Testing the correlations of five spins 1/2

Let Cᵢⱼ = 4⟨Sᵢ·Sⱼ⟩, with ħ = 1. Does any state have these values?
  (a) C₁₂ = −0.6, C₁₃ = −0.1, C₁₄ = −0.5, C₁₅ = −1.6, C₂₃ = −0.4, C₂₄ = −1.9, C₂₅ = −0.2, C₃₄ = −0.5, C₃₅ = −1.3, C₄₅ = −0.9
  (b) C₁₂ = −0.9, C₁₃ = −0.9, C₁₄ = −0.9, C₁₅ = −0.7, C₂₃ = 0.4, C₂₄ = −1.1, C₂₅ = −0.8, C₃₄ = −0.8, C₃₅ = 0.4, C₄₅ = −0.8
  (c) C₁₂ = −1, C₁₃ = −0.4, C₁₄ = 0, C₁₅ = −1.2, C₂₃ = 0.4, C₂₄ = 0, C₂₅ = 0, C₃₄ = −1.2, C₃₅ = 0, C₄₅ = −1.8

(a) Each lies in a pair's range, [−3, 1]. The total spin S of a group fixes Σ Sᵢ·Sⱼ over its pairs at [S(S+1) − Σ s(s+1)]/2, and two groups with largest spins a ≥ b have a scalar product of at least −b(a + 1). So sums of C have floors, which the tables test on each group of sites.

For three sites, the sum over all pairs is at least 4·(3/4 − 3·(3/4))/2, at S = 1/2. The sum from each site in turn to the rest, such as C₁₂ + C₁₃, is at least 4·(−1/2)·2.
sites | all pairs ≥ −3 | each site with the rest ≥ −4
1 2 3 | −1.1 | −0.7, −1, −0.5
1 2 4 | −3 | −1.1, −2.5, −2.4
1 2 5 | −2.4 | −2.2, −0.8, −1.8
1 3 4 | −1.1 | −0.6, −0.6, −1
1 3 5 | −3 | −1.7, −1.4, −2.9
1 4 5 | −3 | −2.1, −1.4, −2.5
2 3 4 | −2.8 | −2.3, −0.9, −2.4
2 3 5 | −1.9 | −0.6, −1.7, −1.5
2 4 5 | −3 | −2.1, −2.8, −1.1
3 4 5 | −2.7 | −1.8, −1.4, −2.2

For four sites, the sum over all pairs is at least 4·(0 − 4·(3/4))/2, at S = 0. The sum from each site in turn to the rest, such as C₁₂ + C₁₃ + C₁₄, is at least 4·(−1/2)·(5/2). The three ways of splitting them into two pairs give sums such as C₁₃ + C₁₄ + C₂₃ + C₂₄, of at least 4·(−1)·2.
sites | all pairs ≥ −6 | each site with the rest ≥ −5 | two against two ≥ −8
1 2 3 4 | −4 | −1.2, −2.9, −1, −2.9 | −2.9, −2, −3.1
1 2 3 5 | −4.2 | −2.3, −1.2, −1.8, −3.1 | −2.3, −3.9, −2.2
1 2 4 5 | −5.7 | −2.7, −2.7, −3.3, −2.7 | −4.2, −5, −2.2
1 3 4 5 | −4.9 | −2.2, −1.9, −1.9, −3.8 | −3.9, −3.1, −2.8
2 3 4 5 | −5.2 | −2.5, −2.2, −3.3, −2.4 | −3.9, −2, −4.5

For five sites, the sum over all pairs is at least 4·(3/4 − 5·(3/4))/2, at S = 1/2. The sum from each site in turn to the rest, such as C₁₂ + C₁₃ + C₁₄ + C₁₅, is at least 4·(−1/2)·3.
sites | all pairs ≥ −6 | each site with the rest ≥ −6
1 2 3 4 5 | −8 | −2.8, −3.1, −2.3, −3.8, −4

So no state has them: C₁₂ + C₁₃ + C₁₄ + C₁₅ + C₂₃ + C₂₄ + C₂₅ + C₃₄ + C₃₅ + C₄₅ = −0.6 − 0.1 − 0.5 − 1.6 − 0.4 − 1.9 − 0.2 − 0.5 − 1.3 − 0.9 = −8 is 33% beyond its floor.

(b) Each lies in a pair's range, [−3, 1].

sites | all pairs ≥ −3 | each site with the rest ≥ −4
1 2 3 | −1.4 | −1.8, −0.5, −0.5
1 2 4 | −2.9 | −1.8, −2, −2
1 2 5 | −2.4 | −1.6, −1.7, −1.5
1 3 4 | −2.6 | −1.8, −1.7, −1.7
1 3 5 | −1.2 | −1.6, −0.5, −0.3
1 4 5 | −2.4 | −1.6, −1.7, −1.5
2 3 4 | −1.5 | −0.7, −0.4, −1.9
2 3 5 | 0 | −0.4, 0.8, −0.4
2 4 5 | −2.7 | −1.9, −1.9, −1.6
3 4 5 | −1.2 | −0.4, −1.6, −0.4

sites | all pairs ≥ −6 | each site with the rest ≥ −5 | two against two ≥ −8
1 2 3 4 | −4.2 | −2.7, −1.6, −1.3, −2.8 | −2.5, −2.2, −3.7
1 2 3 5 | −2.5 | −2.5, −1.3, −0.1, −1.1 | −2, −0.8, −2.2
1 2 4 5 | −5.2 | −2.5, −2.8, −2.8, −2.3 | −3.5, −3.5, −3.4
1 3 4 5 | −3.7 | −2.5, −1.3, −2.5, −1.1 | −2, −3.2, −2.2
2 3 4 5 | −2.7 | −1.5, 0, −2.7, −1.2 | −2.3, −2, −1.1

sites | all pairs ≥ −6 | each site with the rest ≥ −6
1 2 3 4 5 | −6.1 | −3.4, −2.4, −0.9, −3.6, −1.9

So no state has them: C₁₂ + C₁₃ + C₁₄ + C₁₅ + C₂₃ + C₂₄ + C₂₅ + C₃₄ + C₃₅ + C₄₅ = −0.9 − 0.9 − 0.9 − 0.7 + 0.4 − 1.1 − 0.8 − 0.8 + 0.4 − 0.8 = −6.1 is 1.7% beyond its floor.

(c) Each lies in a pair's range, [−3, 1].

sites | all pairs ≥ −3 | each site with the rest ≥ −4
1 2 3 | −1 | −1.4, −0.6, 0
1 2 4 | −1 | −1, −1, 0
1 2 5 | −2.2 | −2.2, −1, −1.2
1 3 4 | −1.6 | −0.4, −1.6, −1.2
1 3 5 | −1.6 | −1.6, −0.4, −1.2
1 4 5 | −3 | −1.2, −1.8, −3
2 3 4 | −0.8 | 0.4, −0.8, −1.2
2 3 5 | 0.4 | 0.4, 0.4, 0
2 4 5 | −1.8 | 0, −1.8, −1.8
3 4 5 | −3 | −1.2, −3, −1.8

sites | all pairs ≥ −6 | each site with the rest ≥ −5 | two against two ≥ −8
1 2 3 4 | −2.2 | −1.4, −0.6, −1.2, −1.2 | 0, −1.8, −2.6
1 2 3 5 | −2.2 | −2.6, −0.6, 0, −1.2 | −1.2, −1.8, −1.4
1 2 4 5 | −4 | −2.2, −1, −1.8, −3 | −1.2, −4, −2.8
1 3 4 5 | −4.6 | −1.6, −1.6, −3, −3 | −2.4, −4.6, −2.2
2 3 4 5 | −2.6 | 0.4, −0.8, −3, −1.8 | −1.2, −2.6, −1.4

sites | all pairs ≥ −6 | each site with the rest ≥ −6
1 2 3 4 5 | −5.2 | −2.6, −0.6, −1.2, −3, −3

All pass, which alone proves nothing. They belong to the mixture of 40% (1,5)(3,4)↑₂, 40% (4,5)↓₁↑₂↑₃ and 20% (1,2)(4,5)↑₃, where (i,j) is a singlet and an arrow a fully polarized spin.